Moment hierarchy for the spin-1/2 XYZ model on a partly triangle-decorated star lattice, J = (1, 1, 1), η = 0.8, Δ = −0.3

Spins 1/2 with Pauli matrices X, Y, Z sit on the infinite star lattice with an extra site joined to both ends of each bond of one kind. Its 2D cell has nine sites (A1 to A6, B1 to B3), and A6(0,−1) is A6 shifted by (0,−1) cells. Each cell's 15 bonds form three symmetry classes:
class 1, J₁ = 1: A1–A2, A1–A3, A2–A3, A4–A5, A4–A6, A5–A6 (original bonds, making triangles)
class 2, J₂ = 1: A1–A6(0,−1), A2–A5(−1,0), A3–A4 (original bonds, making dimers)
class 3, J₃ = 1: A1–B2, A2–B3(−1,0), A3–B1, A4–B1, A5–B3, A6–B2(0,1) (making three-site paths)
H = Σ J (XᵢXⱼ + η YᵢYⱼ + Δ ZᵢZⱼ) counts each bond once, with η = 0.8 and Δ = −0.3. Bound the ground-state energy per site, e.

Bounds and proved ranges are rounded outwards (lower ends down, upper ends up). Gaps and percentages come from the printed numbers.

Let x₁, x₂, x₃ be the means of ⟨XX⟩ over each class, y₁, y₂, y₃ those of ⟨YY⟩ over each class and z₁, z₂, z₃ those of ⟨ZZ⟩ over each class. Then e = (2/3)x₁ + (1/3)x₂ + (2/3)x₃ + (8/15)y₁ + (4/15)y₂ + (8/15)y₃ − 0.2 z₁ − 0.1 z₂ − 0.2 z₃. One bond splits into blocks with ZZ = −1 and 1, with levels −1.5, 2.1, −0.5, −0.1. Term by term, e ≥ −(5/3) × 1.5 = −2.5000.

Any state bounds e from above. These repeat a unit along the given cell vectors, perhaps with commuting or disjoint gates on top, so that interval arithmetic can evaluate them on the infinite lattice.
optimized unit | repeated by | e ≤
nine unentangled spins | (1,0) (0,1) | −0.7530
nine spins with 15 commuting gates exp(−iθSᶻSᶻ), one a bond, in local axes | (1,0) (0,1) | −0.7652
one 15-site and one 12-site cluster | (1,0) (1,−3) | −0.7907
one 15-site and one 12-site cluster joined by one 4-site and two 3-site gates | (1,0) (1,−3) | −0.8071

The matrix ⟨P†Q⟩ over any list of operators is positive semidefinite in every state. A ground state averaged over symmetries keeps its energy, so entries can be equated under translations and 12 point operations, and many vanish or coincide by spin symmetries and time reversal. Optimizing over the remaining entries, or moments, is a semidefinite program, whose dual certificate is verified in interval arithmetic. Lists are centred on A1 and B1, with 1 included, and reach is the sum of an operator's sites' distances from the centre, in bonds. For example, with A1, A2, A6(0,−1), B2 as sites 0 to 3, the matrix's real part includes
P \ Q | X₀ | X₁ | X₂ | iZ₀Y₂ | iZ₀Y₃
X₀ | 1 | x₁ | x₂ | y₂ | y₃
X₁ | x₁ | 1 | ⟨X₁X₂⟩ | 0 | 0
X₂ | x₂ | ⟨X₁X₂⟩ | 1 | −z₂ | 0
iZ₀Y₂ | y₂ | 0 | −z₂ | 1 | y₃
iZ₀Y₃ | y₃ | 0 | 0 | y₃ | 1

rung | operators added (how many at each centre) | moments | e ≥ | relative gap to −0.8071 | seconds
1 | X, Y, Z to reach 1 (15+9); H's own bond strings to reach 1 (12+6) | 15 | −1.0807 | 34% | <0.1
2 | X, Y, Z to reach 3 (57+45); H's own bond strings to reach 4 (45+27) | 282 | −0.8334 | 3.3% | 0.1
3 | other Pauli strings on bonds to reach 4 (90+54) | 519 | −0.8334 | 3.3% | 0.3
4 | products of spins two steps apart to reach 2 (90+36) | 1023 | −0.8328 | 3.2% | 1
5 | three-spin products to reach 2 (162+27) | 1275 | −0.8271 | 2.5% | 2
6 | H's own bond strings to reach 5 (69+51); other Pauli strings on bonds to reach 6 (162+126); products of spins two steps apart to reach 4 (216+144); three-spin products to reach 3 (324+135) | 4332 | −0.8251 | 2.2% | 24
Three-spin products live on connected triples.

Starting from rung 5's −0.8271, each group of operators is either dropped or extended by one shell, and the extensions' gains were used to choose rung 6:
operators | e ≥ if dropped | next reach (how many) | moments | e ≥ if extended
X, Y, Z | −0.8278 | 4 (93+69) | 1971 | −0.8271
H's own bond strings | −0.8274 | 5 (69+51) | 1644 | −0.8271
other Pauli strings on bonds | −0.8282 | 5 (138+102) | 1773 | −0.8269
products of spins two steps apart | −0.8280 | 3 (144+72) | 1779 | −0.8266
three-spin products | −0.8328 | 3 (324+135) | 1527 | −0.8264
Dropping three-spin products costs most, 0.0057 or 29% of that rung's gap. Of the extensions that were run, that of three-spin products gains most, 0.0007 or 3.5% of that rung's gap.

Rung 6 raises the −2.5000 found by hand to −0.8251, with a separate certificate that isn't printed. So −0.8251 ≤ e ≤ −0.8071, which is 0.0541 to 0.0721 below the unentangled state's −0.7530. Diagonalizing 9 sites with periods (1,0) (0,1) gives an uncertified −0.8196. Minimizing and maximizing a mean under rung 5 and e ≤ −0.8071 bounds it too.
symmetry-averaged mean | rung 6, uncertified | best trial state | proved range
x₁ | −0.326 | −0.317 | −0.334 to −0.264
x₂ | −0.011 | 0.016 | −0.673 to 0.500
x₃ | −0.487 | −0.490 | not run
y₁ | −0.322 | −0.303 | not run
y₂ | −0.017 | 0.018 | not run
y₃ | −0.479 | −0.477 | not run
z₁ | −0.299 | −0.256 | not run
z₂ | −0.012 | 0.013 | not run
z₃ | −0.455 | −0.431 | −0.613 to −0.080
XX on A1–A4 (2 steps) | 0.005 | not run | −0.263 to 0.292
XX on A1–B1 (2 steps) | 0.053 | not run | −0.226 to 0.300
XX on A1–A5 (3 steps) | −0.013 | not run | −0.701 to 0.672
XX on A1–A3(0,−1) (3 steps) | −0.132 | not run | not run
XX on A1–A2(1,0) (4 steps) | 0.063 | not run | not run

At other values of Δ, rung 5 and a state with commuting gates, its repeating unit and angles chosen afresh for each row, give these bounds, beside some of the rung's uncertified means:
Δ | e ≥ | e ≤ | relative gap | z₁ | z₂ | z₃ | XX on A1–A4
−0.9 | −1.5060 | −1.5052 | 0.053% | 1.00 | 1.00 | 1.00 | 0.01
−0.7 | −1.1742 | −1.1729 | 0.11% | 0.99 | 0.99 | 0.99 | 0.01
−0.5 | −0.8441 | −0.8410 | 0.37% | 0.98 | 0.98 | 0.99 | 0.02
−0.1 | −0.9319 | −0.8718 | 6.9% | −0.31 | −0.004 | −0.48 | −0.02
0.1 | −1.0380 | −0.9582 | 8.3% | −0.32 | 0.002 | −0.48 | −0.02
0.5 | −1.2525 | −1.1319 | 11% | −0.32 | 0.01 | −0.49 | −0.03